Partition function of an Ising antiferromagnet on a prism over an 8-gon

Spins σ = ±1 on sites a to p have H = −ΣJσσ′ over 24 bonds.
J = −1: ab, ai, bc, ck, de, dl, em, fg, ip, kl, mn, no, op
J = −2: ah, bj, cd, ef, fn, gh, go, hp, ij, jk, lm
Bound ln Z at kT = 2.

Bounds are rounded outwards (lower ones down, upper ones up), and the gaps between them come from the printed numbers.

As a trial state, keep only the tree ah, ai, bj, cd, ck, dl, ef, em, fn, gh, go, hp, ij, jk, lm. Correlations multiply along it, with t₁ = tanh(1/2) = 0.4621 and t₂ = tanh(1) = 0.7616, so the other bonds' J⟨σσ⟩ are: ab via ij, t₁t₂²; bc via jk, t₁t₂²; de via lm, t₁²t₂; fg via emldckjiah, t₁⁴t₂⁷; ip via ah, t₁t₂²; kl via cd, t₁²t₂; mn via ef, t₁t₂²; no via femldckjiahg, t₁⁴t₂⁹; op via gh, t₂³. Gibbs–Bogoliubov adds (2t₁²t₂ + 4t₁t₂² + t₂³ + t₁⁴t₂⁷ + t₁⁴t₂⁹)/T to 16 ln 2 + 11 ln cosh(1) + 4 ln cosh(1/2), so ln Z ≥ 17.267. Retuning the tree's correlations gives 18.369, with dl moving most, to −0.98.

If a random tree contains each bond with probability ρ, then H is the mean of tree models with couplings J/ρ, and convexity bounds ln Z from above. With the two trees
ah, ai, bc, bj, cd, de, em, fg, fn, gh, go, hp, jk, lm, mn
ab, bj, ck, dl, ef, fn, go, hp, ij, ip, jk, kl, lm, no, op
equally likely, ln Z ≤ 16 ln 2 + (25/2) ln cosh(1) + (5/2) ln cosh(2) ≤ 19.826. Weighting all spanning trees by Π|J| makes ρ = |J| times the effective resistance: it runs from about 0.48 on ai to about 0.78 on lm. The unrounded values give 19.714.

Any n sites can hold Σρ ≤ n − 1, and within that limit the best ρ evens out |J|/ρ. The densest part is the whole graph, with Σ|J| = 35 for 15 tree bonds. So ln Z ≤ 16 ln 2 + 15 ln cosh(7/6) ≤ 19.582, whatever the signs.

Splitting Z by the relative signs of some spins merges them into one, which feels the sum of their fields. Each line bounds one branch's ln Z with its own best ρ, after any constant ΣJσσ′/T among the merged spins.
b = k: field −a − 2c − 4j − l; 15 ln 2 + ln cosh(2) + 13 ln cosh(31/26) ≤ 19.357
b = −k: field −a + l; 15 ln 2 + 3 ln cosh(7/6) + 11 ln cosh(1) ≤ 16.868
b = k = d: field −a − 4c − e − 4j − 2l; 14 ln 2 + 2 ln cosh(2) + 11 ln cosh(27/22) ≤ 19.136
b = k = −d: field −a + e − 4j; 14 ln 2 + ln cosh(2) + 9 ln cosh(7/6) + 2 ln cosh(1) ≤ 16.992
b = −k = d: field −a − 2c − e; 14 ln 2 + 3 ln cosh(7/6) + 10 ln cosh(1) ≤ 15.741
b = −k = −d: field −a + 2c + e + 2l; 14 ln 2 + 3 ln cosh(7/6) + 7 ln cosh(8/7) + 3 ln cosh(1) ≤ 16.530
b = k = d = m: field −a − 4c − 2e − 4j − 4l − n; 13 ln 2 + 3 ln cosh(2) + 9 ln cosh(23/18) ≤ 18.9207
b = k = d = −m: field −a − 4c − 4j + n; 13 ln 2 + 2 ln cosh(2) + 8 ln cosh(19/16) + ln cosh(1) ≤ 16.7611
b = k = −d = m: field −a − 4j − 2l − n; 13 ln 2 + ln cosh(2) + 8 ln cosh(19/16) + 2 ln cosh(1) ≤ 15.8699
b = k = −d = −m: field −a + 2e − 4j + 2l + n; 13 ln 2 + ln cosh(2) + 9 ln cosh(23/18) + ln cosh(1) ≤ 16.7045
b = −k = d = m: field −a − 2c − 2e − 2l − n; 13 ln 2 + 8 ln cosh(19/16) + 4 ln cosh(1) ≤ 15.4124
b = −k = d = −m: field −a − 2c + 2l + n; 13 ln 2 + 3 ln cosh(7/6) + 9 ln cosh(1) ≤ 14.6132
b = −k = −d = m: field −a + 2c − n; 13 ln 2 + 3 ln cosh(7/6) + 8 ln cosh(1) ≤ 14.1794
b = −k = −d = −m: field −a + 2c + 2e + 4l + n; 13 ln 2 + ln cosh(2) + 8 ln cosh(19/16) + 3 ln cosh(1) ≤ 16.3036
The table sums Z over these branches and those of further splits, giving each its own retuned tree for the lower bound. The spins are picked greedily for the upper bound, in an untimed search. Gaps are relative to ln Z − 16 ln 2, which by enumeration is 7.625.
spins merged | ln Z ≥ | ln Z ≤ | gap | time
bk | 18.489 | 19.437 | 12% | 0.1 s
bkd | 18.550 | 19.339 | 10% | 0.3 s
bkdm | 18.605 | 19.255 | 8.5% | 0.4 s
bkdmf | 18.639 | 19.186 | 7.2% | 0.7 s
bkdmfh | 18.680 | 19.056 | 4.9% | 1 s
bkdmfhi | 18.697 | 18.866 | 2.2% | 2 s
bkdmfhio | 18.715 | 18.716 | 0.013% | 0.5 s

Of eight rings of 4 bonds, none is frustrated. Enumeration gives the levels −35 (×2), −27 (×28), −25 (×28), −23 (×126), … and ln Z = 18.715. Bethe's choice ρ = 1 gives 17.423, which the bounds already show to be too low. At other temperatures, without branching, ln Z is bounded as follows.
T | tree ≥ | exact | reweighted ≤
8 | 11.46 | 11.54 | 11.72
4 | 12.65 | 12.93 | 13.51
1 | 35.69 | 35.70 | 35.84
1/2 | 70.69 | 70.69 | 70.70